Weighted cluster bounds for the Kondo–Heisenberg model on the chain of corner-sharing tetrahedra at n = 8/9

Spin-½ electrons move on an infinite one-dimensional lattice with sites A, B and C in each cell. Each site i also has a localized spin ½, labelled i′. Each cell's bonds, with the far end's cell offset in brackets, are of three types:
  α: A–B, A–C, B–A(1), C–A(1)
  β: B–C
  γ: A–A(1)
Coordination numbers are 6 for A, and 3 for B and C.

  H = Σ_bonds [−t T_ij + J′ S_i′·S_j′] + Σ_sites J_K S_i·S_i′,

with T_ij = Σ_σ (c†_iσ c_jσ + h.c.), n_i = n_i↑ + n_i↓ and S_i the spin at i. Here t = 1, J′ = 1 and J_K = 4. There are n = 8/9 electrons per site, or 8/3 per cell, and e is the ground-state energy per site. How well do clusters of 2 to 5 sites bound e from below?

Bounds are rounded outwards (lower ones down, upper ones up), and levels are rounded down unless marked “about”. Unless stated otherwise, gaps and percentages come from the printed numbers.

Single bonds. Sharing each site's terms equally among its bonds writes H − μ Σ n_i, with μ = −3.5, as a sum of two-site operators h.
  α, 4 per cell (1 = A, 2 = B): h = −T_12 + S_1′·S_2′ + (2/3) S_1·S_1′ + (4/3) S_2·S_2′ + (7/12) n_1 + (7/6) n_2. With N = 0 to 4 electrons the lowest levels are −0.75, −0.9900, −1.2450, 0.6265 and 2.75.
  β, 1 per cell (1 = B, 2 = C): h = −T_12 + S_1′·S_2′ + (4/3)(S_1·S_1′ + S_2·S_2′) + (7/6)(n_1 + n_2). The levels are −0.75, 7/12 − (1/6)√61 ≥ −0.7184, −0.7732, 35/12 − (1/6)√61 ≥ 1.6149 and 47/12.
  γ, 1 per cell (1 = A, 2 = A): h = −T_12 + S_1′·S_2′ + (2/3)(S_1·S_1′ + S_2·S_2′) + (7/12)(n_1 + n_2). The levels are −0.75, 1/6 − (1/6)√67 ≥ −1.1976, −1.6539, 4/3 − (1/6)√67 ≥ −0.0309 and 19/12.
A cell has ⟨Σ n_i⟩ = 8/3, so e ≥ [4 × (−1.245) − 0.7732 − 1.6539 − 3.5 × 8/3]/3 ≥ −5.5802.

Upper bounds come from trial states. Uncorrelated sites, filled at random so as to minimize just the on-site terms, have energy −8/3. A Fermi sea among frozen local spins in a tripled cell (hardly any net spin, densities that differ by up to 0.34 on equivalent sites) gives e ≤ −2.0481. Matrix-product states of bond dimension 16, 40 and 100 give e ≤ −3.2205, −3.2597 and −3.2609. A gap is the distance from a lower bound to −3.2609, relative to the energy −8/3 + 3.2609 ≈ 0.5942 gained over the uncorrelated sites.

Anderson's clusters. Averaging a ground state over the lattice's symmetries keeps its energy and gives equivalent terms equal means. The equivalent sites are B ~ C. So if a cluster operator h has the same total coefficient, for each type of term, as one cell of H − μ Σ n_i, then 3e − (8/3)μ = ⟨h⟩, which is at least the lowest level λ of h over all sectors of particle number and Sᶻ. Each bound has its own best μ, and a cluster's means refer to a mixture of the lowest states of h with the right density. Several clusters (I, II, …) may share h, and then their λ add. In equal sharing, each of them counts once for every symmetric copy that it has per cell. The table gives the lower bound on e when each total is shared equally, and when the shares are optimized. Sites are named by position, so B1 is site B of cell 1.
row | sites | shape | bonds | largest sector | equal weights | optimized | gap | seconds
(a) | A0 B0 C0; A0 B0 A1 | triangle; triangle | 2α 1β; 2α 1γ | 56 | −3.9254 | −3.8792 | 104% | 0.1
(b) | A0 B0 C0 A1 | complete graph | 4α 1β 1γ | 346 | −3.4610 | −3.4610 | 34% | 0.1
(c) | A0 B0 C0 A1 B1 | four triangles, one dangling site | 5α 1β 1γ | 2252 | −3.5508 | −3.4441 | 31% | 1
With equal weights (c) loses to some smaller cluster.

Number the sites as listed, from 1. Row (a) has bonds α 12 13, β 23 in I and α 12 23, γ 13 in II. Its optimized weights, at μ = −1.36, round to
  h on I = −1.21(T_12 + T_13)/2 − T_23 + 0.74 S_1·S_1′ + 4.21(S_2·S_2′ + S_3·S_3′)/2 + 2.18(S_1′·S_2′ + S_1′·S_3′)/2 + S_2′·S_3′ + 0.26 n_1 + 1.67(n_2 + n_3)/2.
  h on II = −2.79(T_12 + T_23)/2 − T_13 + 3.26(S_1·S_1′ + S_3·S_3′)/2 + 3.79 S_2·S_2′ + 1.82(S_1′·S_2′ + S_2′·S_3′)/2 + S_1′·S_3′ + 1.1(n_1 + n_3)/2 + 1.05 n_2.
With 0, 1, 2, … electrons the lowest levels are about −0.84, −2.61, −2.987, −2.991, −1.88, −0.13, 3.02 on I; −0.75, −4.00, −5.024, −5.020, −2.93, −1.13, 3.55 on II. The proved minima give e ≥ [−2.9915 − 5.0244 − 1.36 × 8/3]/3 ≥ −3.8809. A separate certificate, not shown, has less rounded coefficients, and its own minima over all particle numbers give −3.8792.

Row (c) has bonds α 12 13 24 34 45, β 23, γ 14. In its certificate, at μ = −1.49, h is the sum over rows of the coefficient times the average of the operators.
operators | equal share | mean at equal shares (uncertified) | optimized coefficient, rounded
T_ij on α bonds, total −4:
  T_12, T_13 | 2/5 | 0.55 | −1.72
  T_24, T_34 | 2/5 | 0.52 | −1.99
  T_45 | 1/5 | 0.61 | −0.29
S_i·S_i′ on A, total 4:
  S_1·S_1′ | 1/2 | −0.43 | 1.54
  S_4·S_4′ | 1/2 | −0.38 | 2.46
S_i·S_i′ on B and C, total 8:
  S_2·S_2′, S_3·S_3′ | 2/3 | −0.49 | 7.79
  S_5·S_5′ | 1/3 | −0.67 | 0.21
S_i′·S_j′ on α bonds, total 4:
  S_1′·S_2′, S_1′·S_3′ | 2/5 | −0.05 | 1.91
  S_2′·S_4′, S_3′·S_4′ | 2/5 | −0.04 | 1.97
  S_4′·S_5′ | 1/5 | −0.16 | 0.12
n_i on A, total 1.49:
  n_1 | 1/2 | 0.84 | 0.64
  n_4 | 1/2 | 0.86 | 0.85
n_i on B and C, total 2.98:
  n_2, n_3 | 2/3 | 0.87 | 2.85
  n_5 | 1/3 | 0.98 | 0.13
The terms that leave no choice add −T_23 − T_14 + S_2′·S_3′ + S_1′·S_4′.
The levels are about −1.50, −4.02, −6.24, −6.361, −6.364, −6.357, −6.03, −3.94, −1.43, 2.97, 7.44. The proved minimum gives e ≥ [−6.3636 − 1.49 × 8/3]/3 ≥ −3.4457. A separate certificate with less rounded coefficients gives −3.4441. Equal weights let ⟨S_2·S_2′⟩ exceed ⟨S_5·S_5′⟩ by 0.18, and the optimum brings both to about −0.58.

Reweighting (c) gains 0.1067, or 37% of its gap at equal weights. By the unrounded bounds of separate runs, reweighting only S_i·S_i′ with S_i′·S_j′ gives 65% of that gain, only n_i gives 16% and only T_ij gives 1%. Reweighting all but S_i·S_i′ with S_i′·S_j′ gives 20%, all but n_i gives 78% and all but T_ij gives 75%.

The gap 0.1832 of (c) splits among the terms of H by the difference of their uncertified means:
term | coefficient per site | mean in the bound | in the best trial state | part of the gap
T_ij on α bonds | −4/3 | 0.5126 | 0.4532 | 0.079
T_ij on β bonds | −1/3 | 0.4089 | 0.4255 | −0.006
T_ij on γ bonds | −1/3 | 0.8073 | 0.4408 | 0.122
S_i·S_i′ on A | 4/3 | −0.4283 | −0.4244 | 0.005
S_i·S_i′ on B and C | 8/3 | −0.5788 | −0.6065 | −0.074
S_i′·S_j′ on α bonds | 4/3 | −0.0654 | −0.0701 | −0.006
S_i′·S_j′ on β bonds | 1/3 | −0.1540 | −0.1369 | 0.006
S_i′·S_j′ on γ bonds | 1/3 | −0.3070 | −0.1374 | 0.057

Result: −3.4441 ≤ e ≤ −3.2609, a gap of 31%. The lower bound comes from the separate certificate for row (c).